A strict-correlation bound on the ground state of three electrons hopping on 8 sites of a simple cubic lattice

A finite lattice model has three spin-polarized electrons, at most one per site. The sites are A (0,0,0), B (1,0,0), C (0,1,0), D (1,1,0), E (2,1,0), F (0,0,1), G (0,1,1), H (1,1,1). The softened Coulomb pair energy 180/(r + 1) is rounded to w = 90, 75, 66, 60, 56, 52 at squared distances r² = 1, 2, 3, 4, 5, 6. A neutralizing background, −(3/8)Σ_j w_ij, gives the rounded site energies v = A −203, B −205, C −208, D −216, E −174, F −196, G −203, H −205. With n_i counting the particles on site i, the Hamiltonian is Ĥ = T + Σ v_i n_i + W, where W is the total repulsion and T hops with amplitude −t = −15 along the bonds AB, AC, AF, BD, CD, CG, DE, DH, FG, GH. E₀ is its lowest eigenvalue.

Bounds are rounded outwards (lower ones down, upper ones up). Gaps come from the printed numbers.

The pair energies are
   B  C  D  E  F  G  H
A 90 90 75 56 90 75 66
B    75 90 75 75 66 75
C       90 60 75 90 75
D          90 66 75 90
E             52 56 75
F                90 75
G                   90

Upper bounds. Without hopping, the best configuration (list of occupied sites) is ADG, with repulsion 75 + 75 + 75 = 225 and site energy −622, so E₀ ≤ −397. A trial vector from diagonalizing 56 states gives E₀ ≤ −458.46, with ⟨n⟩ = A 0.57, B 0.33, C 0.14, D 0.59, E 0.21, F 0.26, G 0.57, H 0.33. Gaps are relative to the 61.46 that hopping gains.

Lower bounds. For any potential u, Ĥ = (T + Σ (v_i + u_i) n_i) + (W − Σ u_i n_i). The first part describes free fermions, and is at least the sum of its lowest filled levels, which are rounded down here. The second is classical, and is at least its minimum over the 56 configurations.
1. Take u = 0. The filled levels sum to −247.67 − 222.66 − 219.04 = −689.37. The classical minimum is 187, at AEG (tied with CEF). So E₀ ≥ −502.37 (gap 71%).
2. Take u = −v, which leaves bare hopping. The filled levels sum to −40.73 − 19.14 − 15.00 = −74.87. The classical minimum is 225 − 622 = −397, at ADG. So E₀ ≥ −471.87 (gap 22%).
3. Take the mean field of the trial occupations, Σ_{j≠i} w_ij ⟨n_j⟩, rounded and shifted: u = (0, 27, 51, 8, 2, 26, 0, 27). The filled levels sum to −231.99 − 214.10 − 210.03 = −656.12. The classical minimum is 187 − 79 = 108, at CEF. So E₀ ≥ −548.12 (gap 146%).
4. Maximize over u, which is Kohn–Sham theory with the strictly correlated functional, and round: u = (26, 32, 26, 38, 0, 26, 26, 32). The filled levels sum to −217.85 − 194.23 − 190.14 = −602.22. The classical minimum is 225 − 90 = 135, at ADG (tied with ADH, AEG, BCH, BDF, BDG, BFH, CEF and DFH). So E₀ ≥ −467.22 (gap 14%).

Before u is rounded, mixtures of the free ground states and of the classical minima share one density, A 0.54, B 0.32, C 0.28, D 0.55, E 0.21, F 0.24, G 0.54, H 0.32 (uncertified). The determinant of the filled levels is itself a trial state, with energy at most −455.7. The gap of 8.76 has two sources: the trial vector lies 2.13 above step 4's sum of levels and 6.63 above its classical minimum. Eight of the vector's likeliest configurations are
configuration | repulsion W | Σu | W − Σu above its minimum | probability
ADG | 75 + 75 + 75 = 225 | 90 | 0 | 0.204
AEG | 56 + 75 + 56 = 187 | 52 | 0 | 0.074
ADH | 75 + 66 + 90 = 231 | 96 | 0 | 0.074
BDG | 90 + 66 + 75 = 231 | 96 | 0 | 0.074
ADF | 75 + 90 + 66 = 231 | 90 | 6 | 0.036
DFG | 66 + 75 + 90 = 231 | 90 | 6 | 0.036
BDF | 90 + 75 + 66 = 231 | 96 | 0 | 0.035
DFH | 66 + 90 + 75 = 231 | 96 | 0 | 0.035

Changing the hopping, with u optimized anew and each gap relative to that hopping's gain:
t | E₀ ≥, with u = 0 | E₀ ≥, best u | E₀ ≤ | gap
2 | −445.5 | −404.61 | −400.53 | 116%
5 | −456.5 | −418.59 | −411.73 | 47%
15 | −502.4 | −467.22 | −458.46 | 14%
20 | −526.5 | −491.97 | −482.91 | 11%
50 | −674.3 | −641.37 | −631.62 | 4.2%
200 | −1421.5 | −1389.85 | −1379.69 | 1.0%